Weighted clusters for the spin-1 bilinear-biquadratic model on the square-octagon lattice, J = (1, 1), b = −1

Spins 1 sit on the infinite square-octagon lattice (4.8²). Its 2D cell has four sites (A1 to A4), and A4(0,−1) is A4 shifted by (0,−1) cells. Each cell's six bonds form two symmetry classes:
class 1, J₁ = 1: A1–A2, A1–A3, A2–A4, A3–A4 (making squares)
class 2, J₂ = 1: A1–A4(0,−1), A2–A3(1,0) (making dimers)
H = Σ J [Sᵢ·Sⱼ + b (Sᵢ·Sⱼ)²] counts each bond once, with b = −1 and ħ = 1. Bound the ground-state energy per site, e.

Bounds are rounded outwards (lower ones down, upper ones up). Unless stated otherwise, gaps and percentages come from the printed numbers.

Let c₁, c₂ be the means of ⟨S·S⟩ over each class and q₁, q₂ those of ⟨(S·S)²⟩ over each class. Then e = c₁ + 0.5 c₂ − q₁ − 0.5 q₂. One bond has S·S = −2, −1, 1 at total spin 0, 1, 2, with levels −6, −2, 0. Term by term, e ≥ −(3/2) × 6 = −9.0000.

Any state bounds e from above. These repeat a unit along the given cell vectors, perhaps with commuting or disjoint gates on top, so that interval arithmetic can evaluate them on the infinite lattice.
optimized unit | repeated by | e ≤
eight unentangled spins | (1,1) (1,−1) | −4.5 + 10⁻⁶
one 8-site cluster | (1,1) (1,−1) | −5.1829
two 8-site clusters joined by four 3-site and two 2-site gates | (2,0) (0,2) | −5.3258

For Anderson's cluster bound, spread one cell's total couplings, 4 for c₁, 2 for c₂, −4 for q₁ and −2 for q₂, over the matching terms in a cluster, to make an operator W. Averaged over its symmetry copies, ⟨W⟩ = 4e in the ground state, so e ≥ λ/4 for its lowest eigenvalue λ. The weights can be tuned, and other terms added with weights that cancel over equivalent places, since neither changes that average. These are six of 32 clusters tried with tuned weights, each the best trade-off of bound and simplicity in its size range, except V, picked as a weaker contrast:
I, A1 with its three neighbours: A1, A4(0,−1), A2, A3
II, A1 with its three neighbours and one further site: A1, A4(0,−1), A2, A3, A4
III, A1 with its three neighbours and three further sites: A1, A4(0,−1), A2, A3, A4, A2(−1,0), A3(1,0)
IV, a class-2 bond with its four neighbours and two further sites: A1, A4(0,−1), A2(0,−1), A2, A3(0,−1), A3, A1(0,−1), A2(−1,−1)
V, an octagon: A1, A2, A3(1,0), A1(1,0), A4(1,−1), A3(1,−1), A2(0,−1), A4(0,−1)
VI, A1 with its three neighbours and six further sites: A1, A4(0,−1), A2, A3, A4, A2(0,−1), A3(0,−1), A1(0,−1), A2(−1,0), A3(1,0)

The table has certified lower bounds on e, with the number of free weights in brackets. The gap is from a row's best bound to the best trial state's energy, relative to 3.3258, that state's depth below the infinite-temperature energy −2.
cluster | sites | bonds by class | equal weights | tuned weights | added pair terms | added four-site terms | gap | seconds
I | 4 | 2+1 | −5.7913 | none free | none free | none free | 14% | <0.1
II | 5 | 4+1 | −6.1645 | −5.7750 (2) | −5.7619 (4) | none free | 13% | 0.2
III | 7 | 4+3 | −5.6947 | −5.6557 (4) | −5.6326 (12) | −5.6325 (33) | 9.2% | 0.7
IV | 8 | 6+2 | −5.8127 | −5.6028 (12) | −5.5252 (34) | −5.5183 (108) | 5.8% | 17
V | 8 | 4+4 | −6.7945 | none free | none free | none free | 44% | 0.1
VI | 10 | 8+3 | −5.7933 | −5.5412 (8) | −5.5015 (26) | not run | 5.3% | 32
On VI, tuned weights close 54% of the gap from −5.7933 and added pair terms 8.5%. The 7 sites of III beat the 8 of V by 1.162.

Number the sites of VI from 1 to 10. Each row's terms share its weight evenly.
for | terms | equal weight | mean in a ground state of that W | tuned weight
c₁ | 1–3, 1–4 | 1 | −0.889 | 2.7
c₁ | 2–6, 2–7 | 1 | −1.196 | 0.9
c₁ | 3–5, 4–5 | 1 | −1.049 | 0.5
c₁ | 6–8, 7–8 | 1 | −1.420 | −0.1
c₂ | 1–2 | 2/3 | −1.189 | 1.4
c₂ | 3–10, 4–9 | 4/3 | −1.608 | 0.6
q₁ | 1–3, 1–4 | −1 | 2.088 | −1.8
q₁ | 2–6, 2–7 | −1 | 2.522 | −1
q₁ | 3–5, 4–5 | −1 | 2.298 | −1
q₁ | 6–8, 7–8 | −1 | 2.885 | −0.2
q₂ | 1–2 | −2/3 | 2.509 | −1.1
q₂ | 3–10, 4–9 | −4/3 | 3.162 | −0.9
Equal weights let q₁ be 2.088 on 1–3 but 2.885 on the equivalent 6–8. Tuning gives these two terms the weights −0.90 and −0.10, and both means become 2.505 in a mixture of the tuned W's lowest states. For total Sᶻ = 0, 1, 2, 3, 4, W's lowest levels are −22.1666, −22.1666, −22.1666, −22.1049, −22.1049, and no other sector goes below the least of them. With these rounded weights, interval Cholesky factorization proves W ≥ −22.1666, so e ≥ −5.5417. The table's −5.5412 comes from a separate certificate, with the weights tuned to seven decimals.

That optimum still tells apart operators that the lattice makes equivalent. Added terms equalize the sets (a), (b) and (c) in turn, each the best of up to four tried, using nine of the 18 further free weights.
set | added terms | mean just before its turn | weight
(a) | S·S on 1–6, 1–7 | 0.754 | −0.491
(a) | S·S on 1–9, 1–10 | 0.755 | −0.457
(a) | S·S on 2–3, 2–4 | 0.760 | −0.223
(a) | S·S on 5–9, 5–10 | 0.873 | 1.171
(b) | S·S on 1–5 | 0.844 | 0.112
(b) | S·S on 2–8 | 0.825 | −0.307
(b) | S·S on 3–4 | 0.841 | −0.548
(b) | S·S on 6–7 | 0.912 | 0.743
(c) | (S·S)² on 1–5 | 1.094 | 0.103
(c) | (S·S)² on 2–8 | 1.096 | 0.025
(c) | (S·S)² on 3–4 | 1.087 | −0.72
(c) | (S·S)² on 6–7 | 1.144 | 0.592
The twelve earlier weights are now 2.05, 0.893, 1.366, −0.309, 0.9, 1.1, −2.215, −1.022, −0.426, −0.337, −1.191, −0.809. With this rounding, W ≥ −22.0150, so e ≥ −5.5038, a gain of 0.0379. With unrounded weights, the three steps bring 69.2%, 21.4% and 9.4% of the gain. The table's −5.5015 comes from a separate certificate, with all 26 free weights tuned to seven decimals.

The best lower bound is the table's entry for VI with added pair terms, whose certificate isn't printed. So −5.5015 ≤ e ≤ −5.3258, which is 0.8258 to 1.0015 below the unentangled state's −4.5. Diagonalizing 8 sites with periods (1,1) (1,−1) gives an uncertified −5.6262, which the lower bound rules out for the infinite lattice.
uncertified mean | optimum of cluster VI | best trial state | difference × coefficient in e
c₁ | −1.2364 | −1.2187 | 0.0177
c₂ | −1.1342 | −1.0451 | 0.0446
q₁ | 2.5126 | 2.4632 | 0.0494
q₂ | 2.3705 | 2.2427 | 0.0639
The last column adds up to 0.1756, which differs from cluster VI's gap of 0.1757 owing to rounding.

Retuning cluster IV, without added terms, at other values of b gives these bounds, beside its uncertified means:
b | e ≥ | c₁ | c₂ | q₁ | q₂
−1.75 | −8.4532 | −1.18 | −1.15 | 2.56 | 2.54
−1.5 | −7.4982 | −1.19 | −1.17 | 2.55 | 2.53
−1.25 | −6.5476 | −1.21 | −1.20 | 2.53 | 2.53
−0.75 | −4.6656 | −1.24 | −1.25 | 2.48 | 2.50
−0.5 | −3.7389 | −1.26 | −1.27 | 2.44 | 2.47
0 | −1.9368 | −1.28 | −1.30 | 2.33 | 2.35
Used as a trial state at another b, the original ground state has energy e + (q₁ + 0.5 q₂)(b + 1), which can't be below that row's bound. Since e ≤ −5.3258, b = 0 gives q₁ + 0.5 q₂ ≥ (−1.9368 + 5.3258)/1 ≥ 3.389 and b = −1.75 gives q₁ + 0.5 q₂ ≤ (−8.4532 + 5.3258)/(−0.75) ≤ 4.170.